Three lower bounds compared for a sech-type well in three-dimensional hyperbolic space

(a) A particle in three-dimensional hyperbolic space of curvature −1 has H = −∇² + V with V = −12 sech⁴r (ħ²/2m = 1), where r is the distance from a fixed point. E₀ is its lowest energy. Bound E₀ by a solvable potential, by a factorization and by Temple's inequality.
(b) As in (a), with V = −20 sech⁴r.

Bounds are rounded outwards (lower ones down, upper ones up), and energy variances are rounded up. Gaps, percentages and ratios of misses come from the rounded numbers as printed.

(a) The ground state has no node, so work among radial states. Here ∇²ψ = ψ″ + 2ψ′ coth r, with weight sinh²r. Put y = sech²r ∈ (0, 1], so that y′ = −2y tanh r, tanh²r = 1 − y and V = −12y².

The Pöschl–Teller potential V₀ = −12y has levels eₙ = 1 − (2 − 2n)² for n < 1, and a continuum from 1. Since
  V − V₀ = 12y − 12y² = 12y(1 − y) ≥ 0
min–max gives E₀ ≥ −3.

For real W(r), integrating ‖ψ′ + Wψ‖² by parts gives H = A†A + U, with A = d/dr + W and U = V + div W − W², where div W = W′ + 2W coth r. As A†A ≥ 0, E₀ ≥ inf U, and a number lies under U if the difference can be written with no negative term. With W = (a + by) tanh r, U = 2a − a² + (a² − 2ab + a)y + (2ab − b² + 3b − 12)y² + b²y³, and inf U is largest near a = 2.34 and b = 1.46. For W = (7/3 + 22y/15) tanh r,
  div W = 14/3 + 7y/3 + 22y²/5 and W² = 49/9 + 7y/5 − 352y²/75 − 484y³/225
  U = −7/9 + 14y/15 − 218y²/75 + 484y³/225
  U + 163/200 = 67/1800 + 14y/15 − 218y²/75 + 484y³/225 = (484/225)y(y − 7/10)² + (118/1125)(y − 679/1180)² + 919/368750 ≥ 0
so E₀ ≥ −163/200 = −0.815.

Let E₁ be the bottom of the rest of the spectrum in this sector. With the same comparison to V₀ = −12y, min–max gives E₁ ≥ 1. If E₁ ≥ ρ, then (H − E₀)(H − ρ) ≥ 0, so a state of mean energy η < ρ and variance σ² gives Temple's bounds η − σ²/(ρ − η) ≤ E₀ ≤ η.

For ψ = (1 + y)φ with φ = (sech r)^(5/2), (H + 1)ψ = (−1/4 − 3y/2 + 51y²/4 − 12y³)φ. Averaging over the normalized φ², ⟨yⁿ⁺¹⟩/⟨yⁿ⟩ = (2n + 3)/(2(n + 3)), so ⟨y⟩ = 1/2, ⟨y²⟩ = 5/16, ⟨y³⟩ = 7/32, ⟨y⁴⟩ = 21/128, ⟨y⁵⟩ = 33/256 and ⟨y⁶⟩ = 429/4096. Then
  ‖ψ‖² = ⟨1 + 2y + y²⟩ = 1 + 1 + 5/16 = 37/16
  (ψ, (H + 1)ψ) = ⟨−1/4 − 7y/4 + 45y²/4 + 3y³/4 − 12y⁴⟩ = −1/4 − 7/8 + 225/64 + 21/128 − 63/32 = 75/128
  ‖(H + 1)ψ‖² = ⟨1/16 + 3y/4 − 33y²/8 − 129y³/4 + 3177y⁴/16 − 306y⁵ + 144y⁶⟩ = 1/16 + 3/8 − 165/128 − 903/128 + 66717/2048 − 5049/128 + 3861/256 = 629/2048
so η = −1 + (75/128)/(37/16) = −221/296 and σ² = (629/2048)/(37/16) − (75/296)² < 0.0687. Thus E₀ ≥ −221/296 − 0.0687/(1 + 221/296) > −0.786.

So −0.786 ≤ E₀ ≤ −0.746, a gap of 2.3% of the binding energy (1.75 below the continuum at 1). Numerically (uncertified) E₀ ≈ −0.7538. On the same scale the lower bounds −3.000, −0.815 and −0.786 miss it by 128%, 3.5% and 1.8%, and the upper by 0.45%. Here Temple's inequality comes 0.0612/0.0322 ≈ 1.9 times closer than the factorization.

(b) Put y = sech²r ∈ (0, 1], so that y′ = −2y tanh r, tanh²r = 1 − y and V = −20y².

The Pöschl–Teller potential V₀ = −20y has levels eₙ = 1 − (3 − 2n)² for n < 3/2, and a continuum from 1. Since
  V − V₀ = 20y − 20y² = 20y(1 − y) ≥ 0
min–max gives E₀ ≥ −8.

With W = (a + by) tanh r, U = 2a − a² + (a² − 2ab + a)y + (2ab − b² + 3b − 20)y² + b²y³, and inf U is largest near a = 3.35 and b = 1.87. For W = (67/20 + 19y/10) tanh r,
  div W = 67/10 + 67y/20 + 57y²/10 and W² = 4489/400 + 603y/400 − 228y²/25 − 361y³/100
  U = −1809/400 + 737y/400 − 259y²/50 + 361y³/100
  U + 227/50 = 7/400 + 737y/400 − 259y²/50 + 361y³/100 = (361/100)y(y − 259/361)² + (7/400 − 2267y/144400) ≥ 0
so E₀ ≥ −227/50 = −4.54.

With the same comparison to V₀ = −20y, min–max gives E₁ ≥ 0.

For ψ = (1 + 2y)φ with φ = (sech r)^(7/2), (H + 4)ψ = (−5/4 − 59y/4 + 103y²/2 − 40y³)φ. Averaging over the normalized φ², ⟨yⁿ⁺¹⟩/⟨yⁿ⟩ = (2n + 5)/(2(n + 4)), so ⟨y⟩ = 5/8, ⟨y²⟩ = 7/16, ⟨y³⟩ = 21/64, ⟨y⁴⟩ = 33/128, ⟨y⁵⟩ = 429/2048 and ⟨y⁶⟩ = 715/4096. Then
  ‖ψ‖² = ⟨1 + 4y + 4y²⟩ = 1 + 5/2 + 7/4 = 21/4
  (ψ, (H + 4)ψ) = ⟨−5/4 − 69y/4 + 22y² + 63y³ − 80y⁴⟩ = −5/4 − 345/32 + 77/8 + 1323/64 − 165/8 = −151/64
  ‖(H + 4)ψ‖² = ⟨25/16 + 295y/8 + 1421y²/16 − 5677y³/4 + 15329y⁴/4 − 4120y⁵ + 1600y⁶⟩ = 25/16 + 1475/64 + 9947/256 − 119217/256 + 505857/512 − 220935/256 + 17875/64 = 1047/512
so η = −4 + (−151/64)/(21/4) = −1495/336 and σ² = (1047/512)/(21/4) − (151/336)² < 0.188. Thus E₀ ≥ −1495/336 − 0.188/(1495/336) > −4.492.

So −4.492 ≤ E₀ ≤ −4.449, a gap of 0.79% of the binding energy (5.46 below the continuum at 1). Numerically (uncertified) E₀ ≈ −4.4590. On the same scale the lower bounds −8.000, −4.540 and −4.492 miss it by 65%, 1.5% and 0.60%, and the upper by 0.18%. Here Temple's inequality comes 0.081/0.033 ≈ 2.5 times closer than the factorization.